Order of two Bloch levels at Γ in a tetragonal lattice with space group P4/mcc

A particle in the infinite continuum has H = −∇² + V, with

V = 1.5 C₁ − 2 C₂
C₁ = cos 2x cos y + cos x cos 2y
C₂ = sin 2x sin y cos z − sin x sin 2y cos z

The coordinates are the phases bᵢ·r of the cell's reciprocal basis, so ∇² = ∂x² + ∂y² + 1.5∂z², with energies in units of ħ²b₁²/2m. Reciprocal vectors G = (h, j, l) have integer entries, and |G|² = h² + j² + 1.5l².

At Bloch vector k = (0, 0, 0), sector A is even under (x, y, z) → (−x, y, z + π) and (−x, y, −z + π), and odd under (−y, −x, z + π). Sector B is even under (x, −y, z + π) and (x, y, −z), and odd under (−x, y, z + π). Bound their lowest levels, E_A and E_B, and Δ = E_B − E_A.

Bounds are rounded outwards (lower ones down, upper ones up), and each term in a sum's upper bound is rounded up. Percentages, and bounds on Δ for this V, come from the printed numbers.

Term by term V ≥ −(1.5×2 + 2×2) = −7, and subdividing the cell proves V ≥ v = −3.65.

Sector A has symmetrized waves of kinetic energy 1, 3.5, 4, …, of which six are needed.

function | kinetic energy t | mean square
f₁ = cos x − cos y | 1 | 1
f₂ = sin x sin y cos z | 3.5 | 1/8
f₃ = cos 2x − cos 2y | 4 | 1
f₄ = sin 2x sin 2y cos z | 9.5 | 1/8
f₅ = cos 3x cos y − cos x cos 3y | 10 | 1/2
f₆ = sin 3x sin y cos z + sin x sin 3y cos z | 11.5 | 1/4

C₁f₁ = −(1/2) f₃ + (1/2) f₅
C₂f₁ = f₂ − f₄ + (1/2) f₆
Vf₁ = −2 f₂ − 0.75 f₃ + 2 f₄ + 0.75 f₅ − f₆

So f₁ has energy θ = 1, and squared couplings (after normalization) w₂ = 2²/8 = 0.5, w₃ = 0.75² = 0.5625, w₄ = 2²/8 = 0.5, w₅ = 0.75²/2 = 0.28125 and w₆ = 1²/4 = 0.25. W = V − v is nonnegative with mean 3.65 in f₁, so Cauchy–Schwarz gives W ≥ |Wf₁⟩⟨Wf₁|/⟨f₁, Wf₁⟩ (Aronszajn). This rank-one term lifts the lowest level of −∇² + v from −2.65 to at least E, for any E between that and the next level, −0.15, at which Σ w/(t + v − E) ≤ 3.65²/(E + 2.65) − 3.65. At E = −0.47 the left side is 0.5/0.32 + 0.5625/0.82 + 0.5/6.32 + 0.28125/6.82 + 0.25/8.32 ≤ 1.563 + 0.686 + 0.080 + 0.042 + 0.031 = 2.402 and the right is at least 2.461, so E_A ≥ −0.47. V averages 0 in f₂, so f₁ + u f₂ has energy (1 − 0.5 u + 0.4375 u²)/(1 + 0.125 u²), and u = 0.74 gives E_A ≤ 0.82.

Sector B starts at t = 1, 2, 2.5, …, of which eight are needed.

function | t | mean square
g₁ = sin x | 1 | 1/2
g₂ = sin x cos y | 2 | 1/4
g₃ = cos x sin y cos z | 3.5 | 1/8
g₄ = sin 2y cos z | 5.5 | 1/4
g₅ = sin 2x cos 2y | 8 | 1/4
g₆ = cos 2x sin 2y cos z | 9.5 | 1/8
g₇ = sin 3x cos y | 10 | 1/4
g₈ = cos 3x sin y cos z | 11.5 | 1/8

C₁g₁ = −(1/2) g₂ + (1/2) g₅ + (1/2) g₇
C₂g₁ = (1/2) g₃ − (1/2) g₄ + (1/2) g₆ − (1/2) g₈
Vg₁ = −0.75 g₂ − g₃ + g₄ + 0.75 g₅ − g₆ + 0.75 g₇ + g₈

Here θ = 1, and w₂ = 0.75²/2 = 0.28125, w₃ = 1²/4 = 0.25, w₄ = 1²/2 = 0.5, w₅ = 0.75²/2 = 0.28125, w₆ = 1²/4 = 0.25, w₇ = 0.75²/2 = 0.28125 and w₈ = 1²/4 = 0.25. Now W has mean 3.65, and E = −1.68 lies between −2.65 and −1.65. The sum is 0.28125/0.03 + 0.25/1.53 + 0.5/3.53 + 0.28125/6.03 + 0.25/7.53 + 0.28125/8.03 + 0.25/9.53 ≤ 9.375 + 0.164 + 0.142 + 0.047 + 0.034 + 0.036 + 0.027 = 9.825, against 3.65²/0.97 − 3.65 ≥ 10.084, so E_B ≥ −1.68. V averages 0 in g₂, so g₁ + u g₂ has energy (1 − 0.75 u + u²)/(1 + 0.5 u²), and u = 0.61 gives E_B ≤ 0.78.

So far −2.5 ≤ Δ ≤ 1.25, which leaves the order open. Now let P project on a sector's n functions of least kinetic energy, listed above or not. Ritz's upper bound ignores the rest. Schur's lower bound keeps the couplings to them, but lowers V to −3.65 among them. Aronszajn's lowers W = V + 3.65 ≥ 0 to WP(PWP)⁻¹PW, and also bounds the second level, which Temple's inequality needs.

sector | n | Ritz (upper) | Schur | Aronszajn | Temple | (upper − best lower)/splitting | time
A | 1 | 1.00 | −0.67 | −0.47 | no bound | 2272% | 4 ms
A | 3 | 0.66 | 0.38 | 0.42 | −0.99 | 371% | 4 ms
A | 7 | 0.63 | 0.45 | 0.46 | 0.20 | 263% | 4 ms
A | 16 | 0.5182 | 0.5140 | 0.5141 | 0.4952 | 6.3% | 5 ms
A | 36 | 0.51494 | 0.51473 | 0.51473 | 0.51300 | 0.32% | 8 ms
A | 80 | 0.51475589 | 0.51475565 | 0.51475565 | 0.51475159 | 0.00037% | 16 ms
B | 1 | 1.00 | −1.78 | −1.68 | no bound | 4143% | 4 ms
B | 3 | 0.75 | −0.52 | −0.34 | no bound | 1685% | 5 ms
B | 7 | 0.68 | 0.20 | 0.26 | −2.13 | 649% | 5 ms
B | 18 | 0.493 | 0.431 | 0.435 | −0.046 | 90% | 6 ms
B | 43 | 0.4516 | 0.4497 | 0.4498 | 0.4182 | 2.8% | 10 ms
B | 96 | 0.450081 | 0.450059 | 0.450060 | 0.449364 | 0.032% | 25 ms
B | 213 | 0.45006170 | 0.45006165 | 0.45006165 | 0.45005931 | 7.7×10⁻⁵% | 94 ms

Hence −0.06469424 ≤ Δ ≤ −0.06469395, and B is lower. Among all the levels at this k (uncertified), E_A is band 5 and E_B is shared by bands 3 and 4.

First-order perturbation theory gives Δ = 0, missing the splitting. Second order gives 1 − 0.5/2.5 − 0.5625/3 − 0.5/8.5 − 0.28125/9 − 0.25/10.5 ≈ 0.4986 for A, which is provably too low, by about 25% of |Δ|. For B it gives 1 − 0.28125/1 − 0.25/2.5 − 0.5/4.5 − 0.28125/7 − 0.25/8.5 − 0.28125/9 − 0.25/10.5 ≈ 0.3830, which is provably too low, by about 104% of |Δ|.

With λV in place of V, the two unrounded second-order sums predict Δ ≈ −0.11563 λ².

λ | predicted | certified Δ
−1 | −0.116 | [−0.0647, −0.0646]
0.25 | −0.00723 | [−0.00692, −0.00691]
0.5 | −0.0289 | [−0.0245, −0.0244]
1 | −0.116 | [−0.0647, −0.0646]
2 | −0.463 | [−0.0866, −0.0865]
4 | −1.85 | [−0.0390, −0.0389]